Classical spins with Kitaev and Dzyaloshinskii–Moriya terms on the hyperoctagon lattice, with J₁, K₁ and D₁

The infinite hyperoctagon lattice has sites (1,0,−1), (0,0,0), (−1,1,0), (0,−1,1), repeated with periods (2,2,2), (2,−2,2) and (−2,2,2), with metric R² = x² + y² + z². Each site has a classical unit vector S in three dimensions, and each pair of class 1 has the energy J₁ S·S′ + K₁ S_γS′_γ + D₁ n·(S×S′). For the separation (x, y, z) from S to S′, n is the shortest integer vector along it, and γ is the axis on which n vanishes.

class | R² | example | pairs per site
1 | 2 | (0,0,0) to (−1,1,0) | 3/2

Bound the ground-state energy per site, E₀, for (J₁, K₁, D₁) = (5, 5, −1), (1, −1, 1), (−2, 4, −1) and (2, 5, 3).

Decimal bounds, including those on singular values, are rounded outwards (lower ones down, upper ones up). Gaps come from the printed bounds.

The Luttinger–Tisza method relaxes |S| = 1 on every site to ⟨|S|²⟩ = 1 on average. The energy is then a quadratic form in Fourier modes, so E₀ ≥ min λ(k), where λ is the lowest eigenvalue of Λ = ½ Σ M e^(ik·r), summed over the separations r from one sublattice to another, with M the matrix of a bond S·MS′. Here k·r = ux + vy + wz, and the sublattices are those of (0,0,0), (0,−1,1), (1,0,−1) and (−1,1,0). The nonzero upper entries are
Λ(1x,2x) = (1/2)J₁ e^(i(−v+w)) + (1/2)K₁ e^(i(−v+w))
Λ(1x,2y) = Λ(1x,2z) = (1/2)D₁ e^(i(−v+w))
Λ(1x,3x) = Λ(1z,3z) = (1/2)J₁ e^(i(u−w))
Λ(1x,3y) = Λ(1z,3y) = −(1/2)D₁ e^(i(u−w))
Λ(1x,4x) = Λ(1y,4y) = (1/2)J₁ e^(i(−u+v))
Λ(1x,4z) = Λ(1y,4z) = −(1/2)D₁ e^(i(−u+v))
Λ(1y,2x) = Λ(1z,2x) = −(1/2)D₁ e^(i(−v+w))
Λ(1y,2y) = Λ(1z,2z) = (1/2)J₁ e^(i(−v+w))
Λ(1y,3x) = Λ(1y,3z) = (1/2)D₁ e^(i(u−w))
Λ(1y,3y) = (1/2)J₁ e^(i(u−w)) + (1/2)K₁ e^(i(u−w))
Λ(1z,4x) = Λ(1z,4y) = (1/2)D₁ e^(i(−u+v))
Λ(1z,4z) = (1/2)J₁ e^(i(−u+v)) + (1/2)K₁ e^(i(−u+v))
Λ(2x,3x) = Λ(2y,3y) = (1/2)J₁ e^(i(−u−v))
Λ(2x,3z) = Λ(2z,3y) = (1/2)D₁ e^(i(−u−v))
Λ(2x,4x) = Λ(2z,4z) = (1/2)J₁ e^(i(u+w))
Λ(2x,4y) = Λ(2y,4z) = (1/2)D₁ e^(i(u+w))
Λ(2y,3z) = Λ(2z,3x) = −(1/2)D₁ e^(i(−u−v))
Λ(2y,4x) = Λ(2z,4y) = −(1/2)D₁ e^(i(u+w))
Λ(2y,4y) = (1/2)J₁ e^(i(u+w)) + (1/2)K₁ e^(i(u+w))
Λ(2z,3z) = (1/2)J₁ e^(i(−u−v)) + (1/2)K₁ e^(i(−u−v))
Λ(3x,4x) = (1/2)J₁ e^(i(−v−w)) + (1/2)K₁ e^(i(−v−w))
Λ(3x,4y) = Λ(3z,4x) = −(1/2)D₁ e^(i(−v−w))
Λ(3x,4z) = Λ(3y,4x) = (1/2)D₁ e^(i(−v−w))
Λ(3y,4y) = Λ(3z,4z) = (1/2)J₁ e^(i(−v−w))

Symmetric points of the zone, with some exact eigenvalues, are:
k₁ = (0°, 0°, 0°): (K₁ − J₁ − 4D₁)/2, (−J₁ − K₁ − 2D₁)/2 (×3), (2D₁ − J₁ − K₁)/2 (×3), (K₁ + 2D₁ − J₁)/2 (×2), (3J₁ + K₁)/2 (×3)
k₂ = (90°, 0°, 0°): (−3J₁ − K₁)/2 (×3), (J₁ − K₁ − 2D₁)/2 (×2), (J₁ + K₁ − 2D₁)/2 (×3), (J₁ + K₁ + 2D₁)/2 (×3), (J₁ − K₁ + 4D₁)/2
k₃ = (45°, 45°, 0°)
k₄ = (45°, 45°, 45°)

For (5, 5, −1), the largest singular value of M is at most 10.133 in class 1, so term by term E₀ ≥ −(3/2)·10.133 ≥ −15.20.
In floating point, λ = −6, −10, −8.2094, −7.4044 at the symmetric points. The least found is −10.0830, at k = (84.5°, 5.5°, 5.5°). A grid of N steps along each reciprocal period misses at most B(2π/N)²/8, where B sums bounds on Λ's second derivatives in those phases. With B = 45/8, the grids N = 8, 64, 8192 (refined only where needed, in interval arithmetic) have the least λ = −10.0394, −10.0830, −10.0830, and so prove E₀ ≥ −10.48, −10.0898, −10.0831, in 20 s.
Collinear spins with periods (4,0,0), (0,4,0), (0,0,4), pointing along [0,0,1] at (0,0,0), (3,2,1), (1,3,2), (2,1,3); [0,0,−1] at (3,1,0), (0,3,1), (1,0,3), (2,2,2), have energies per site, coupling by coupling, of (−15/2, −5/2, 0) and E = −10. Coplanar spins at azimuth k·r + φ on the site at r (one φ for each sublattice), with k = (85.1°, 4.9°, 4.9°), φ = (0°, 180°, 90°, −90°), all at polar angle 90° (as whenever none is given), turning right-handedly about (1,−1,−1) and averaged over a common phase, have energies (−7.44528, −2.48176, −0.14741) and E ≤ −10.0744. So −10.0831 ≤ E₀ ≤ −10.0744. Relative to the size of the upper bound, the gaps were 51% (terms) and 0.086% (Luttinger–Tisza).

For (1, −1, 1), the largest singular value of M is 2 in class 1, so term by term E₀ ≥ −(3/2)·2 = −3.
Here λ = −3, −1, −2.2361, −1.7321 at the symmetric points. The least found is −3, at k₁.
Noncoplanar spins with periods (2,2,2), (2,−2,2), (−2,2,2), pointing along [−1,−1,−1] at (0,0,0); [1,1,−1] at (3,1,0); [−1,1,1] at (0,3,1); [1,−1,1] at (1,0,3), have energies (−1/2, −1/2, −2) and E = −3. So E₀ = −3.

For (−2, 4, −1), the largest singular value of M is at most 3.415 in class 1, so term by term E₀ ≥ −(3/2)·3.415 ≥ −5.13.
Here λ = −2, −5, −3.7537, −2.9276 at the symmetric points. The least found is −5, at k₂. With B = 33/16, the grids N = 8, 64, 8192 each have the least λ = −5, and so prove E₀ ≥ −5.16, −5.0025, −5.0001, in 0.8 s.
Noncoplanar spins with periods (4,0,0), (0,4,0), (0,0,4), pointing along [−1,−1,−1] at (0,0,0); [−1,−1,1] at (3,1,0); [1,−1,−1] at (0,3,1); [−1,1,−1] at (1,0,3); [1,−1,1] at (3,2,1); [1,1,1] at (2,2,2); [1,1,−1] at (1,3,2); [−1,1,1] at (2,1,3), have energies (−1, −2, −2) and E = −5. So −5.0001 ≤ E₀ ≤ −5. The gaps were 2.6% (terms) and 0.0020% (Luttinger–Tisza, all from the grid and rounding).

For (2, 5, 3), the largest singular value of M is at most 8.685 in class 1, so term by term E₀ ≥ −(3/2)·8.685 ≥ −13.03.
Here λ = −13/2, −11/2, −7.0919, −6.6521 at the symmetric points. The least found is −7.0919, at k₃. With B = 93/16, the grids N = 8, 64, 8192 each have the least λ = −7.0919, and so prove E₀ ≥ −7.55, −7.0990, −7.0920, in 30 s.
Noncoplanar spins, optimized in the 16-site cell with periods (0,4,0), (4,0,4), (4,0,−4) (directions not listed), have energies (−1.6748, −2.4782, −2.9389) and E ≤ −7.0919. So −7.0920 ≤ E₀ ≤ −7.0919. The gaps were 84% (terms) and 0.0014% (Luttinger–Tisza, all from the grid and rounding).